Is the CCSD density matrix that of any state? Phosphaethyne (HCP) with C–P at 2.2 Å, (8e, 8o)

The model geometry is linear, with these bond lengths in Å: C–P 1.54; C–H 1.08. From there C–P is set to 2.2 Å, the pieces moving rigidly. H is the Coulomb Hamiltonian of 8 electrons in the 8 natural orbitals of a ¹A₁ CASSCF/def2-SVP solution, with 7 inner orbitals (5 a₁, 1 b₁, 1 b₂) kept full. This finite model is defined by its integrals in double precision, and its lower bounds say nothing about the continuum.

Orbitals (C2v labels; main atomic weights):
1 (a₁): σ(C–H); H 1s 41%, C 2s 34%
2 (a₁): σ(C–P); P 3p 39%, C 2s 30%, C 2p 30%
3 (b₁), 4 (b₂): π(C–P); P 3p 56%, C 2p 44%
5 (b₁), 6 (b₂): π*(C–P); C 2p 56%, P 3p 44%
7 (a₁): σ*(C–P); P 3p 56%, C 2s 24%
8 (a₁): σ*(C–H); H 1s 53%, C 2p 32%

The determinant Φ with occupations |22220000⟩ lies at −378.7338 hartree. E is H's lowest singlet eigenvalue, in millihartree (mEh) from there, and −E will be called the correlation energy. Which positivity conditions do the CCSD moments break, and does that take the CCSD energy below E?

Energy bounds are rounded outwards (lower ones down, upper ones up), and the Hartree–Fock, MP2, CCSD and CCSD(T) energies towards E. The bounds' gaps, and the percentages that follow, come from the printed numbers.

⟨H⟩ is linear in the one- and two-electron density matrices (the moments), so its minimum under conditions that every state obeys is a lower bound, here certified in interval arithmetic. The minimizing moments are called the optimum. With annihilators a, occupations n = a†a and their total N, ⟨B†B⟩ ≥ 0 for any linear combination B of monomials aa (D), a†a† (Q) or a†a (G). For aaa (T1) or a†aa (T2), the three-electron terms cancel in ⟨B†B + BB†⟩ ≥ 0. The moments are spin-invariant, and obey the sum rules ⟨X(N − 8)⟩ = ⟨XS_z⟩ = 0 for X = 1 or a†a.

Full CI (492 ¹A₁ functions) gives a state Ψ with the leading weights |22220000⟩ 0.641, |22022000⟩ 0.084, |22200200⟩ 0.084, |22111100⟩ 0.075, |21121010⟩ 0.020, |21210110⟩ 0.020. Ψ proves E ≤ −233.51 and is numerically exact, so a lower bound's gap to that is its own slack. MP2, CCSD (iterated from the CISD amplitudes) and CCSD(T) are floating-point values for the same H, on the restricted Hartree–Fock solution that Φ relaxes to. Its HOMO–LUMO gap is 0.33 hartree. In mEh from Φ, it lies at −21.82, MP2 at −132.84, CCSD at −223.29 and CCSD(T) at −269.01.

The CCSD moments are symmetrized matrix elements between its left (Λ) and right states. They obey the sum rules and give its energy, but since the two states differ, squares need not be positive. Like the optima, they are uncertified. In this selection, n with no arrow counts both spins, and S is an orbital's spin.
rounded mean of | Ψ | CCSD | DQG+T1+T2 | DQG
n₁ | 1.976 | 1.978 | 1.975 | 1.964
n₂ | 1.898 | 1.917 | 1.896 | 1.889
n₃ | 1.650 | 1.674 | 1.647 | 1.648
n₄ | 1.650 | 1.746 | 1.647 | 1.648
n₅ | 0.351 | 0.327 | 0.354 | 0.350
n₆ | 0.351 | 0.252 | 0.354 | 0.350
n₇ | 0.104 | 0.085 | 0.106 | 0.119
n₈ | 0.021 | 0.019 | 0.021 | 0.032
a†₅↑a†₅↓a₃↓a₃↑ | −0.297 | −0.295 | −0.291 | −0.286
a†₇↑a†₇↓a₂↓a₂↑ | −0.126 | −0.112 | −0.128 | −0.134
a†₈↑a†₈↓a₁↓a₁↑ | −0.073 | −0.072 | −0.073 | −0.095
S₃·S₄ | −0.058 | −0.070 | −0.061 | −0.067
S₅·S₇ | −0.020 | −0.018 | −0.021 | −0.021

An eigenvalue is the least value of a condition's mean square over B with coefficients of norm 1. For the CCSD moments:
condition | eigenvalue | its operator B
D | −0.029 | 0.85 a₆↓a₆↑ − 0.40 a₅↓a₅↑ + 0.27 a₄↓a₄↑ − 0.15 a₃↓a₃↑ + …
Q | −0.029 | 0.84 a†₄↑a†₄↓ − 0.42 a†₃↑a†₃↓ + 0.27 a†₆↑a†₆↓ − 0.15 a†₅↑a†₅↓ + 0.10 a†₃↑a†₅↓ + …
G | −0.055 | 0.51 a†₄↑a₆↑ + 0.51 a†₄↓a₆↓ − 0.36 a†₃↑a₅↑ − 0.36 a†₃↓a₅↓ + 0.20 a†₂↑a₇↑ + …
T1 | −0.023 | 0.62 a₆↓a₆↑a₁↑ − 0.42 a₈↑a₄↓a₄↑ − 0.32 a₅↓a₅↑a₁↑ + 0.24 a₈↑a₃↓a₃↑ + 0.21 a₄↓a₄↑a₁↑ + …
T2 | −0.068 | 0.47 n₆↑a₄↑ + 0.34 n₆↓a₄↑ − 0.26 a†₄↓a₆↓a₆↑ + 0.24 a†₄↓a₆↓a₄↑ − 0.20 a†₃↓a₅↓a₄↑ + …

CCSD violates D, for example on orbitals 4 [π(C–P)] and 6 [π*(C–P)]. Take B₁ = a₄↓a₄↑ and B₂ = a₆↓a₆↑.
rounded mean of | Ψ | CCSD
B₁†B₁ = n₄↑n₄↓ | 0.770 | 0.807
B₂†B₂ = n₆↑n₆↓ | 0.120 | 0.060
B₁†B₂ = a†₄↑a†₄↓a₆↓a₆↑ | −0.297 | −0.262
In the last column the cross term's size exceeds the Cauchy–Schwarz limit √(0.807×0.060) = 0.220. For B = B₁ + 3B₂, ⟨B†B⟩ = 0.807 + 9×0.060 − 6×0.262 = −0.225, against 0.068 in Ψ.

CCSD violates Q, for example on orbitals 4 [π(C–P)] and 6 [π*(C–P)]. Take B₁ = a†₆↑a†₆↓ and B₂ = a†₄↑a†₄↓.
rounded mean of | Ψ | CCSD
B₁†B₁ = (1−n₆↑)(1−n₆↓) = 1 − n₆↑ − n₆↓ + n₆↑n₆↓ | 0.770 | 0.807
B₂†B₂ = (1−n₄↑)(1−n₄↓) = 1 − n₄↑ − n₄↓ + n₄↑n₄↓ | 0.120 | 0.060
B₁†B₂ = a₆↓a₆↑a†₄↑a†₄↓ = a†₄↑a†₄↓a₆↓a₆↑ | −0.297 | −0.262
In the last column the cross term's size exceeds the Cauchy–Schwarz limit √(0.807×0.060) = 0.220. For B = B₁ + 3B₂, ⟨B†B⟩ = 0.807 + 9×0.060 − 6×0.262 = −0.225, against 0.068 in Ψ.

CCSD violates G, for example on orbitals 3, 4 [π(C–P)] and 5, 6 [π*(C–P)]. Take B₁ = a†₅↓a₄↓ and B₂ = a†₃↑a₆↑.
rounded mean of | Ψ | CCSD
B₁†B₁ = n₄↓(1−n₅↓) = n₄↓ − n₄↓n₅↓ | 0.704 | 0.731
B₂†B₂ = (1−n₃↑)n₆↑ = n₆↑ − n₃↑n₆↑ | 0.054 | 0.021
B₁†B₂ = a†₄↓a₅↓a†₃↑a₆↑ = −a†₃↑a†₄↓a₆↑a₅↓ | −0.147 | −0.154
In the last column the cross term's size exceeds the Cauchy–Schwarz limit √(0.731×0.021) = 0.124. For B = B₁ + 4B₂, ⟨B†B⟩ = 0.731 + 16×0.021 − 8×0.154 = −0.165, against 0.392 in Ψ.

CCSD violates T1, for example on orbitals 1 [σ(C–H)], 4 [π(C–P)] and 6 [π*(C–P)]. Take B₁ = a₄↓a₄↑a₁↑ and B₂ = a₆↓a₆↑a₁↑ (braces are anticommutators).
rounded mean of | Ψ | CCSD
{B₁†, B₁} = n₁↑n₄↑n₄↓ + (1−n₁↑)(1−n₄↑)(1−n₄↓) = 1 − n₁↑ − n₄↑ − n₄↓ + n₁↑n₄↑ + n₁↑n₄↓ + n₄↑n₄↓ | 0.764 | 0.796
{B₂†, B₂} = n₁↑n₆↑n₆↓ + (1−n₁↑)(1−n₆↑)(1−n₆↓) | 0.126 | 0.070
{B₁†, B₂} = [n₁↑ + (1−n₁↑)]a†₄↑a†₄↓a₆↓a₆↑ = a†₄↑a†₄↓a₆↓a₆↑ | −0.297 | −0.262
In the last column the cross term's size exceeds the Cauchy–Schwarz limit √(0.796×0.070) = 0.236. For B = B₁ + 3B₂, ⟨B†B + BB†⟩ = 0.796 + 9×0.070 − 6×0.262 = −0.146, against 0.116 in Ψ.

CCSD violates T2, for example on orbitals 4 [π(C–P)], 6 [π*(C–P)] and 8 [σ*(C–H)]. Take B₁ = a†₈↓a₄↓a₄↑ and B₂ = a†₈↓a₆↓a₆↑.
rounded mean of | Ψ | CCSD
{B₁†, B₁} = n₄↑n₄↓(1−n₈↓) + (1−n₄↑)(1−n₄↓)n₈↓ = n₈↓ + n₄↑n₄↓ − n₄↑n₈↓ − n₄↓n₈↓ | 0.765 | 0.797
{B₂†, B₂} = n₆↑n₆↓(1−n₈↓) + (1−n₆↑)(1−n₆↓)n₈↓ | 0.126 | 0.069
{B₁†, B₂} = [(1−n₈↓) + n₈↓]a†₄↑a†₄↓a₆↓a₆↑ = a†₄↑a†₄↓a₆↓a₆↑ | −0.297 | −0.262
In the last column the cross term's size exceeds the Cauchy–Schwarz limit √(0.797×0.069) = 0.235. For B = B₁ + 3B₂, ⟨B†B + BB†⟩ = 0.797 + 9×0.069 − 6×0.262 = −0.154, against 0.117 in Ψ.

The lower bounds L are:
conditions | L | gap over −E | seconds
DQ | −1544.80 | 562% | 0.1
DQG | −260.54 | 12% | 0.2
DQG+T1 | −246.39 | 5.5% | 0.4
DQG+T1+T2 | −237.70 | 1.8% | 2.2
Each comes with an identity ⟨H⟩ − L = a sum of squares, which holds for any moments that obey the sum rules. Split by condition, the certificates found give, in mEh:
certificate | moments | D | Q | G | T1 | T2 | rounding | ⟨H⟩ − L
DQ | Ψ | 612.15 | 699.14 | – | – | – | 0.00 | 1311.29
DQ | CCSD | 611.06 | 710.46 | – | – | – | −0.01 | 1321.51
DQG | Ψ | 2.98 | 4.97 | 19.08 | – | – | 0.00 | 27.03
DQG | CCSD | 2.52 | 3.76 | 30.97 | – | – | 0.00 | 37.25
DQG+T1 | Ψ | 0.63 | 0.97 | 6.17 | 5.09 | – | 0.02 | 12.88
DQG+T1 | CCSD | 0.32 | 0.87 | 18.82 | 3.09 | – | 0.00 | 23.10
DQG+T1+T2 | Ψ | 0.01 | 0.19 | 1.58 | 0.05 | 2.35 | 0.01 | 4.19
DQG+T1+T2 | CCSD | 0.05 | 0.05 | 9.84 | 0.03 | 4.45 | −0.01 | 14.41

CCSD is at least 10.22 mEh above E (about 4.4% of −E), although no state has its moments. DQG already shows that CCSD(T) is below E, and DQG+T1+T2 puts it at least 31.31 mEh below (about 13% of −E). MP2 is at least 100.67 mEh above E (about 43% of −E).